Certifying the spin gap of a C₈H₈ hydrocarbon with one pentagon in the Pariser–Parr–Pople model

The molecule is C₈H₈, with the SMILES C=C1C=CC(=C)C1=C. Its eight carbons, numbered in that order, have one π orbital each, and the eight bonds are 1–2–3–4–5–6, 7–8, 2–7 and 5–7. The Hamiltonian is H = −Σ tᵢⱼhᵢⱼ + U Σ nᵢ↑nᵢ↓ + Σ Vᵢⱼ(nᵢ − 1)(nⱼ − 1), where hᵢⱼ = Σσ (c†ᵢσ cⱼσ + h.c.) hops along a bond. The hopping tᵢⱼ is 2.2 eV on 2–3, 2–7, 4–5 and 5–7, and 2.6 eV on the other bonds, with U = 11.26 eV. The geometry is idealized as flat, with bonds of 1.4 Å, regular rings and radial bonds from the rings. The last sum has each pair of atoms once. At r Å apart, Vᵢⱼ is Ohno's form U/√(1 + (Ur/14.4)²) rounded to 0.01 eV, which at the shortest distances gives 7.59 eV at 1.40 Å, 5.54 eV at 2.265 Å and 5.14 eV at 2.49 Å.

For eight π electrons in this finite lattice model, E(S) is the lowest energy with total spin S. Which spin lies lowest, and by how much?

Bounds are rounded outwards (lower ones down, upper ones up). Gaps and percentages come from the rounded numbers.

The Hückel levels are −5.3664, −3.0623, −2.6000, −1.0911, 1.3225, 1.6099, 4.3397 and 4.8476 eV, so eight free electrons close a shell below a gap of 2.4136 eV. Atom by atom, the frontier orbitals are (0.50, 0.21, −0.31, −0.31, 0.21, 0.50, −0.18, −0.43) at −1.0911 eV and (0.50, −0.25, −0.44, 0.44, 0.25, −0.50, 0, 0) at 1.3225 eV. The odd ring on atoms 2, 3, 4, 5 and 7 puts the graph outside Lieb's theorem. The table has the first four of the five possible spins.

S | multiplets | free electrons | E(S) ≤ (numerical eigenvector)
0 | 1,764 | −24.24 | −17.433
1 | 2,352 | −21.83 | −15.295
2 | 720 | −17.62 | −12.361
3 | 63 | −10.21 | −6.955

The trial states suggest Δ = E(1) − E(0) ≈ 2.138 eV, but a positive lower bound on Δ needs a lower bound on E(1) above −17.433 eV. We minimize ⟨H⟩ over moments for which ⟨A†B⟩ is a positive semidefinite matrix, and verify the dual solution in interval arithmetic. The sector enters as ⟨A†Z⟩ = 0 for Z = Σnᵢ − 8 and the total Sᶻ − S and S⁺, which annihilate a multiplet's top state. Moments are averaged over the symmetry (1↔6, 2↔5, 3↔4). Rung 0 draws A and B from 1, cᵢσ, nᵢ, nᵢ↑nᵢ↓, cᵢ↑cᵢ↓ and the spins Sᵢ, and each later rung adds a family, all together with adjoints, spin-rotated images and i ↔ j.

rung | added | moments | seconds | E(0) ≥ | E(1) ≥ | Δ ≥ | Δ ≤
0 | – | 119 and 214 | 0.2 | −24.234 | −21.703 | −4.270 | 8.939
1 | nᵢ↓cᵢ↑ on the 8 atoms | 164 and 304 | 0.2 | −19.845 | −18.353 | −0.920 | 4.550
2 | c†c and cc on all 28 pairs (the D, Q and G conditions) | 731 and 1804 | 20 | −17.586 | −15.537 | 1.896 | 2.291
3 | Sᶻᵢcⱼ↑ + S⁻ᵢcⱼ↓ on the 8 bonds | 832 and 2006 | 23 | −17.583 | −15.534 | 1.899 | 2.288
4 | nᵢcⱼ↑ on the 8 bonds | 1012 and 2377 | 29 | −17.570 | −15.512 | 1.921 | 2.275
5 | c†ⱼ↓cᵢ↑cᵢ↓ on the 8 bonds | 1260 and 2873 | 34 | −17.558 | −15.505 | 1.928 | 2.263

Rung 2 is the first to prove Δ > 0, and the last bracket is 16% as wide as the expected gap. For the other spins, rung 1 without the condition on S⁺ gives E(S) ≥ −14.851 eV for all S ≥ 2. So the ground state is a singlet, and these bounds put every other spin at least 1.928 eV higher. Here the sectors are small enough for verified Cholesky factorizations of H − E. With the numerical eigenvectors they give −17.4336 ≤ E(0) ≤ −17.4335 eV and −15.2960 ≤ E(1) ≤ −15.2959 eV, so 2.1375 ≤ Δ ≤ 2.1377 eV. The differences of each rung's two lower bounds, 1.492, 2.049, 2.049, 2.058 and 2.053 eV from rung 1 on, are only estimates. At rung 3, a rotation-invariant mixture with only ⟨S²⟩ ≥ 2 has 832 moments and gives E(1) ≥ −16.340 eV, a loss of 0.806 eV. Keeping Sᶻ = 1 but dropping the condition on S⁺ gives −15.542 eV, a loss of 0.008 eV.

Some uncertified moments at rung 5, beside the symmetry-averaged trial states', are:

moment | S = 0, optimum | S = 0, trial | S = 1, optimum | S = 1, trial
⟨Sᶻ₁⟩ | 0.000 | 0.000 | 0.266 | 0.283
⟨Sᶻ₂⟩ | 0.000 | 0.000 | 0.023 | 0.019
⟨Sᶻ₃⟩ | 0.000 | 0.000 | 0.148 | 0.186
⟨Sᶻ₇⟩ | 0.000 | 0.000 | 0.017 | −0.010
⟨Sᶻ₈⟩ | 0.000 | 0.000 | 0.111 | 0.033
⟨h₁₂⟩ | 1.653 | 1.683 | 1.159 | 1.151
⟨h₂₃⟩ | 0.664 | 0.636 | 1.040 | 1.157
⟨h₂₇⟩ | 0.608 | 0.583 | 0.694 | 0.595
⟨h₃₄⟩ | 1.662 | 1.689 | 1.041 | 0.871
⟨h₇₈⟩ | 1.676 | 1.703 | 1.462 | 1.687
electrons per orbital at −2.6000 | 1.935 | 1.941 | 1.821 | 1.837
electrons per orbital at −1.0911 | 1.850 | 1.868 | 1.155 | 1.149
electrons per orbital at 1.3225 | 0.128 | 0.118 | 0.774 | 0.919
electrons per orbital at 1.6099 | 0.109 | 0.097 | 0.314 | 0.150